Casimir inequalities for a spin-(1, ½, 1, ½) Heisenberg strip with four sites, one square and two pentagons per cell

Each cell n ∈ ℤ has spins aₙ, bₙ, cₙ and dₙ of lengths 1, ½, 1 and ½ (ħ = 1), and

H = Σₙ [2 (aₙ·bₙ + cₙ·dₙ) + aₙ·aₙ₊₁ + bₙ·bₙ₊₁ + bₙ·cₙ + dₙ·aₙ₊₁].

Bound the ground-state energy per cell, e, in exact rationals by adding angular momenta.

Bounds and percentage ranges are rounded outwards (lower ends down, upper ends up), but a fraction's decimal after ≈ is rounded to the nearest. The gap and percentages come from the printed bounds.

Averaged over n, let x = ⟨aₙ·bₙ⟩, y = ⟨aₙ·aₙ₊₁⟩, z = ⟨bₙ·bₙ₊₁⟩, u = ⟨bₙ·cₙ⟩, v = ⟨dₙ·aₙ₊₁⟩ and w = ⟨cₙ·dₙ⟩, so that e = 2x + y + z + u + v + 2w. A block here is two groups of spins, with one coupling inside each and one between them. The pairs in a group of total length A add up to [A(A + 1) − Σs(s + 1)]/2, and groups of lengths A ≥ B have a scalar product in [−B(A + 1), AB]. A block's lowest level is a linear inequality on the means, and a linear program combines these.

Single bonds give x ≥ −1, y ≥ −2, z ≥ −3/4, u ≥ −1, v ≥ −1 and w ≥ −1, so e ≥ −2 − 2 − 3/4 − 1 − 1 − 2 = −35/4 = −8.75.

Blocks of three spins:
- b₂·(b₁ + a₂) ≥ −½×(3/2 + 1), so x + z ≥ −5/4 (the last optimum had −7/4).
- b₁·(a₁ + c₁) ≥ −½×(2 + 1), so x + u ≥ −3/2 (was −2).
- a₂·(a₁ + a₃) ≥ −1×(2 + 1), so y ≥ −3/2 (was −2).
- d₁·(c₁ + a₂) ≥ −½×(2 + 1), so v + w ≥ −3/2 (was −2).
Then e = (x + z) + (x + u) + y + (v + w) + w ≥ −5/4 − 3/2 − 3/2 − 3/2 − 1 = −27/4 = −6.75. An optimal point is x = −3/4, y = −3/2, z = −1/2, u = −3/4, v = −1/2, w = −1.

Blocks of four spins:
- a₂·(a₁ + b₂ + a₃) ≥ −1×(5/2 + 1), so x + 2y ≥ −7/2 (was −15/4).
- b₂·(b₁ + a₂ + b₃) ≥ −½×(2 + 1), so x + 2z ≥ −3/2 (was −7/4).
Then e = (1/2)(x + 2y) + (1/2)(x + 2z) + (x + u) + (v + w) + w ≥ −7/4 − 3/4 − 3/2 − 3/2 − 1 = −13/2 = −6.5. An optimal point is x = −1, y = −5/4, z = −1/4, u = −1/2, v = −1/2, w = −1. Such blocks of five or six gain nothing in x, y, z, u, v and w alone.

Bring in the uncoupled p = ⟨cₙ·aₙ₊₁⟩ and q = ⟨bₙ·aₙ₊₁⟩, which must cancel in the end:
- With b₁ + a₂ of length ½ or 3/2, 3 (a₁ + b₂)·(b₁ + a₂) + 5 b₁·a₂ is at least −15/4 − 5 = −35/4 or −45/4 + 5/2 = −35/4, so 6x + 3y + 3z + 5q ≥ −35/4.
- b₁·(a₁ + c₁ + b₂) ≥ −½×(5/2 + 1), so x + z + u ≥ −7/4.
- With b₁ + a₂ of length ½ or 3/2, 3 b₂·(b₁ + a₂) + b₁·a₂ is at least −9/4 − 1 = −13/4 or −15/4 + 1/2 = −13/4, so 3x + 3z + q ≥ −13/4.
- With b₁ + c₁ of length ½ or 3/2, −3 a₂·(b₁ + c₁) + 2 b₁·c₁ is at least −3/2 − 2 = −7/2 or −9/2 + 1 = −7/2, so 2u − 3p − 3q ≥ −7/2.
- With c₁ + a₂ of length 0, 1 or 2, 4 d₁·(c₁ + a₂) + c₁·a₂ is at least 0 − 2 = −2, −4 − 1 = −5 or −6 + 1 = −5, so 4v + 4w + p ≥ −5.
Then e = (41/84)(x + 2y) + (1/126)(6x + 3y + 3z + 5q) + (29/84)(x + z + u) + (53/252)(3x + 3z + q) + (41/84)(x + u) + (1/12)(2u − 3p − 3q) + (1/4)(4v + 4w + p) + w ≥ −41/24 − 5/72 − 29/48 − 689/1008 − 41/56 − 7/24 − 5/4 − 1 = −355/56 ≈ −6.3393. An optimal point is x = −13/14, y = −9/7, z = −1/4, u = −4/7, v = −3/8, w = −1, p = 1/2, q = 2/7.

Bring in the uncoupled r = ⟨bₙ·dₙ⟩ and t = ⟨aₙ·bₙ₊₁⟩, which must cancel in the end:
- With a₂ + b₂ of length ½ or 3/2, (a₁ + a₃)·(a₂ + b₂) + 2 a₂·b₂ is at least −3/2 − 2 = −7/2 or −9/2 + 1 = −7/2, so 2x + 2y + q + t ≥ −7/2.
- With b₁ + c₁ + d₁ of length 0, 1 or 2, −a₂·(b₁ + c₁ + d₁) + b₁·c₁ + b₁·d₁ + c₁·d₁ is at least 0 − 7/4 = −7/4, −1 − 3/4 = −7/4 or −2 + 5/4 = −3/4, so u − v + w − p − q + r ≥ −7/4.
- With d₁ + a₂ of length ½ or 3/2, −3 b₁·(d₁ + a₂) + d₁·a₂ is at least −3/4 − 1 = −7/4 or −9/4 + 1/2 = −7/4, so v − 3q − 3r ≥ −7/4.
- a₁·b₂ ≤ ½×1, so t ≤ 1/2.
Then e = (1/2)(2x + 2y + q + t) + (7/10)(x + z + u) + (1/10)(3x + 3z + q) + (3/10)(u − v + w − p − q + r) + (3/10)(4v + 4w + p) + (1/10)(v − 3q − 3r) + (1/2)w − (1/2)t ≥ −7/4 − 49/40 − 13/40 − 21/40 − 3/2 − 7/40 − 1/2 − 1/4 = −25/4 = −6.25. An optimal point is x = −25/26, y = −16/13, z = −1/4, u = −7/13, v = −4/13, w = −1, p = 3/13, q = 5/13, r = 5/52, t = 1/2.

All two-group blocks of up to six among nine consecutive spins (ordered a₁, b₁, c₁, d₁, a₂, …), with 32 unknowns, give e ≥ −5.9690 from 24 inequalities, a separate certificate that is not printed. The uncoupled p, q, r and t were picked with hindsight, by trying subsets of the means in this program's certificate.

From above, take products of blocks in which two groups at full length are coupled to their least total spin. The projection theorem gives the moments, and a bond between blocks has their product. Periods of 1 and 2 cells were searched.
- Single spins, repeated every two cells: point a₁, c₁, b₂, d₂ up and b₁, d₁, a₂, c₂ down. Then x = −1/2, y = −1, z = −1/4, u = −1/2, v = 1/2 and w = −1/2, so e ≤ −13/4 = −3.25.
- Pairs, repeated every two cells: couple a₁ with b₁ to total spin ½, pointing up, so that ⟨a₁·b₁⟩ = −1, ⟨aᶻ₁⟩ = 2/3 and ⟨bᶻ₁⟩ = −1/6; likewise c₁ with d₁, pointing up; likewise a₂ with b₂, pointing down; likewise c₂ with d₂, pointing up. Then x = −1, y = −4/9, z = −1/36, u = (−1/9 + 1/9)/2 = 0, v = (1/9 − 1/9)/2 = 0 and w = −1, so e ≤ −161/36 ≈ −4.4722.
- Up to five spins, repeated every two cells: couple a₁ + b₂ (spin 3/2) with b₁ + a₂ (spin 3/2) to a singlet, so that, for example, ⟨a₁·a₂⟩ = −5/3, ⟨b₁·b₂⟩ = −5/12 and ⟨a₁·b₁⟩ = −5/6; couple c₁ with d₁ to total spin ½, pointing up, so that ⟨c₁·d₁⟩ = −1, ⟨cᶻ₁⟩ = 2/3 and ⟨dᶻ₁⟩ = −1/6; likewise c₂ with d₂, pointing up. Then x = −5/6, y = (−5/3 + 0)/2 = −5/6, z = (−5/12 + 0)/2 = −5/24, u = 0, v = 0 and w = −1, so e ≤ −113/24 ≈ −4.7083.

Numerically, locally translation-invariant density matrices on 9 spins certify e ≥ −5.542 (2 s for the best cluster tried), and a matrix-product state of bond dimension 32 certifies e ≤ −5.395 (1 s). The gap between the rational bounds −5.9690 (from all two-group blocks) and −113/24 is 1.26, about 23% of |e| ≈ 5.395. By the numerical bounds, the rational lower bound's own error is 33 to 46% of that gap.

The matrix-product state has x = −0.7774, y = −1.1584, z = −0.2126, u = −0.4651, v = −0.0479, w = −0.9783, p = −0.2598, q = 0.3773, r = 0.1013 and t = 0.4090 (uncertified). Its excess over −25/4 is the sum of each inequality's slack times its multiplier:

inequality | slack | multiplier | product
2x + 2y + q + t ≥ −7/2 | 0.4147 | 1/2 | 0.2074
x + z + u ≥ −7/4 | 0.2949 | 7/10 | 0.2064
3x + 3z + q ≥ −13/4 | 0.6573 | 1/10 | 0.0657
u − v + w − p − q + r ≥ −7/4 | 0.3383 | 3/10 | 0.1015
4v + 4w + p ≥ −5 | 0.6354 | 3/10 | 0.1906
v − 3q − 3r ≥ −7/4 | 0.2663 | 1/10 | 0.0266
w ≥ −1 | 0.0217 | 1/2 | 0.0109
t ≤ 1/2 | 0.0910 | 1/2 | 0.0455

These products, from the rounded means, add up to 0.8546.

With coupling J on the x and w bonds, e = Jx + y + z + u + v + Jw. Keep to coupled pairs. Other blocks then matter too:
- b₁·(c₁ + b₂) ≥ −½×(3/2 + 1), so z + u ≥ −5/4.
- a₂·(a₁ + d₁ + a₃) ≥ −1×(5/2 + 1), so 2y + v ≥ −7/2.

J | optimal x, y, z, u, v, w | e ≥
0 to 1/2 | −1/2, −5/4, −1/4, −1, −1, −1/2 | −7/2 − J
1/2 to 3/2 | −1/2, −3/2, −1/4, −1, −1/2, −1 | −13/4 − (3/2)J
3/2 to 4 | −1, −5/4, −1/4, −1/2, −1/2, −1 | −5/2 − 2J